Exactly solvable pieces for the spin-2 Heisenberg model on a modulated simple cubic lattice, J = (2/3, −1, 3/4, 1/2)

Spins 2 sit on an infinite simple cubic lattice with a periodic pattern of couplings. Its 3D cell has four sites (A1, A2, B1, B2), and A2(1,0,0) is A2 shifted by (1,0,0) cells. Each cell's twelve bonds form four symmetry classes:
class 1, J₁ = 2/3: A1–A2, A1–A2(1,0,0), A1–A2(0,0,−1), A1–A2(1,0,−1) (making sheets)
class 2, J₂ = −1: A1–B1, A2–B2(0,1,0) (making dimers)
class 3, J₃ = 3/4: B1–B2, B1–B2(1,0,0), B1–B2(0,0,−1), B1–B2(1,0,−1) (making sheets)
class 4, J₄ = 1/2: A1–B1(0,1,0), A2–B2 (making dimers)
H = Σ J Sᵢ·Sⱼ counts each bond once, with ħ = 1. Bound the ground-state energy per site, e.

Decimal bounds are rounded outwards (lower ones down, upper ones up). Gaps and percentages come from the printed numbers.

Let cₖ be the mean of ⟨S·S⟩ over class k. The classes have 1, 1/2, 1 and 1/2 bonds per site, so e = (2/3)c₁ − (1/2)c₂ + (3/4)c₃ + (1/4)c₄. An operator inequality on a small piece, averaged over its symmetry copies, constrains c₁, c₂, c₃ and c₄ in any state. Minimizing e under such constraints gives a lower bound. A piece's sites are numbered as listed, and a sum of spins shares its letter with its quantum number.

Single bonds allow −6 ≤ c₁, c₂, c₃, c₄ ≤ 4, so e ≥ −12, with the optimum c = (−6, 4, −6, −6).

Stars.
(a) On the four-arm star {B1, B2, B2(1,0,0), B2(0,0,−1), B2(1,0,−1)}, K = S₂+S₃+S₄+S₅ and T = S₁+K give S₁·K = (1/2)T(T+1) − (1/2)K(K+1) − 3, with minimum −18 at (K, T) = (8, 6) (next −16 at (7, 5), then −14 at (6, 4)). Its four bonds of class 3 give 4c₃ ≥ −18, which the last optimum's −24 violates.
(b) On the five-arm star {A1, A2, A2(1,0,0), A2(0,0,−1), B1(0,1,0), A2(1,0,−1)}, K = S₂+…+S₆ and T = S₁+K give S₁·K = (1/2)T(T+1) − (1/2)K(K+1) − 3, with minimum −22 at (K, T) = (10, 8) (next −20 at (9, 7), then −18 at (8, 6)). Its bonds 1–2, 1–3, 1–4, 1–6 (class 1) and 1–5 (class 4) give 4c₁ + c₄ ≥ −22, which the last optimum's −30 violates.
(c) The five-arm star {B1, B2, A1(0,−1,0), B2(1,0,0), B2(0,0,−1), B2(1,0,−1)} has the levels of (b). Its bonds 1–2, 1–4, 1–5, 1–6 (class 3) and 1–3 (class 4) give 4c₃ + c₄ ≥ −22, which the last optimum's −30 violates.
By c₂ ≤ 4, (a), (b) and (c), e = (1/2)(−c₂) + (5/48)(4c₃) + (1/6)(4c₁ + c₄) + (1/12)(4c₃ + c₄) ≥ −2 − 15/8 − 11/3 − 11/6 = −75/8, now at c = (−9/2, 4, −9/2, −4).

Complete multipartite pieces.
(d) On the square {A1, A1(1,0,0), A2(1,0,0), A2(1,0,−1)} (opposite corners first), K = S₁+S₂, L = S₃+S₄ and T = K+L give K·L = (1/2)T(T+1) − (1/2)L(L+1) − (1/2)K(K+1), with minimum −20 at (K, L, T) = (4, 4, 0) (next −19 at (4, 4, 1)). Its four bonds of class 1 give 4c₁ ≥ −20, which the last optimum's −18 satisfies.
They gain nothing, as c = (−9/2, 4, −9/2, −4) still satisfies all 3 inequalities kept for these pieces. The others are c₁ + c₂ + c₃ + c₄ ≥ −20, from equal weights on the square {A1, B2, A2, B1} (opposite corners first); and 4c₃ ≥ −20, from equal weights on the square {B1, B1(1,0,0), B2(1,0,0), B2(1,0,−1)} (opposite corners first).

Trial states give upper bounds.
Point the spins in a plane, with A1 at 0°, A2 at 165°, B1 at 30°, B2 at 225°, and turn them by 0°, 270° and 0° per cell along the three axes. Then c₁ = 4cos 165°, c₂ = 4cos 30°, c₃ = 4cos 165° and c₄ = 4cos 60°, so e ≤ −6.7056.
Put A2 and B2 down and A1 and B1 up in every cell. Then 4 of 4, 0 of 2, 4 of 4 and 0 of 2 bonds are antiparallel, so c = (−4, 4, −4, 4) and e ≤ −20/3 < −6.6666.
On each antiparallel bond, with i up and j down, now apply exp(−2iθ SˣᵢSʸⱼ), and write s = sin θ, u = cos θ. These gates commute, and a partner of spin S shortens a site's mean spin by u^(2S). Summing 2S over a site's partners gives m = 16. With g = uᵐ⁻¹, a gated bond's ⟨S·S⟩ is multiplied by gᵢgⱼ + s(gᵢ + gⱼ), and any other's by u^(2S) for each partner that its ends don't share:
  c₁ = −4u³⁰ − 8su¹⁵
  c₂ = 4u³²
  c₃ = −4u³⁰ − 8su¹⁵
  c₄ = 4u³²
At s = 0.05, c ≈ (−4.2452, 3.8430, −4.2452, 3.8430) and e ≤ −6.9747.

Each row keeps the pieces above it, except in the last column. Gaps run from the exact fractions above to the −6.9747 of the gated state, relative to its magnitude.
pieces added | inequalities kept for these pieces (the strongest for each left side) | e ≥ | gap | e ≥ from these and single bonds
single bonds | 8 | −12.0000 | 72% | −12.0000
stars | 25 | −9.3750 | 34% | −9.3750
complete multipartite pieces | 3 | −9.3750 | 34% | −10.5834
The last column also rests on:
  for complete multipartite pieces, e = (1/2)(−c₂) + (1/4)c₄ + (1/6)(4c₁) + (3/16)(4c₃) ≥ −2 − 3/2 − 10/3 − 15/4 = −127/12
Of the inequalities kept in all rows together, 22 aren't printed above, as no bound in the table needs them.

So −9.3750 ≤ e ≤ −6.9747. The gated state leaves slack 0.1570 in c₂ ≤ 4, 1.0192 in (a), 8.8622 in (b) and 8.8622 in (c). Multiplied by 1/2, 5/48, 1/6 and 1/12, that is 3%, 4%, 62% and 31% of the gap of 2.4003. With e ≤ −6.9747, single bonds and the lettered inequalities force −5.000 ≤ c₁ ≤ −0.712; c₂ ≥ −0.801; −4.500 ≤ c₃ ≤ −1.077.

Varying J₃ alone needs no new inequality. The bound is then a broken line:
J₃ | optimal c | e ≥
0 to 1/3 | (−4, 4, −4, −6) | −37/6 − 4J₃
1/3 to 2 | (−9/2, 4, −9/2, −4) | −6 − (9/2)J₃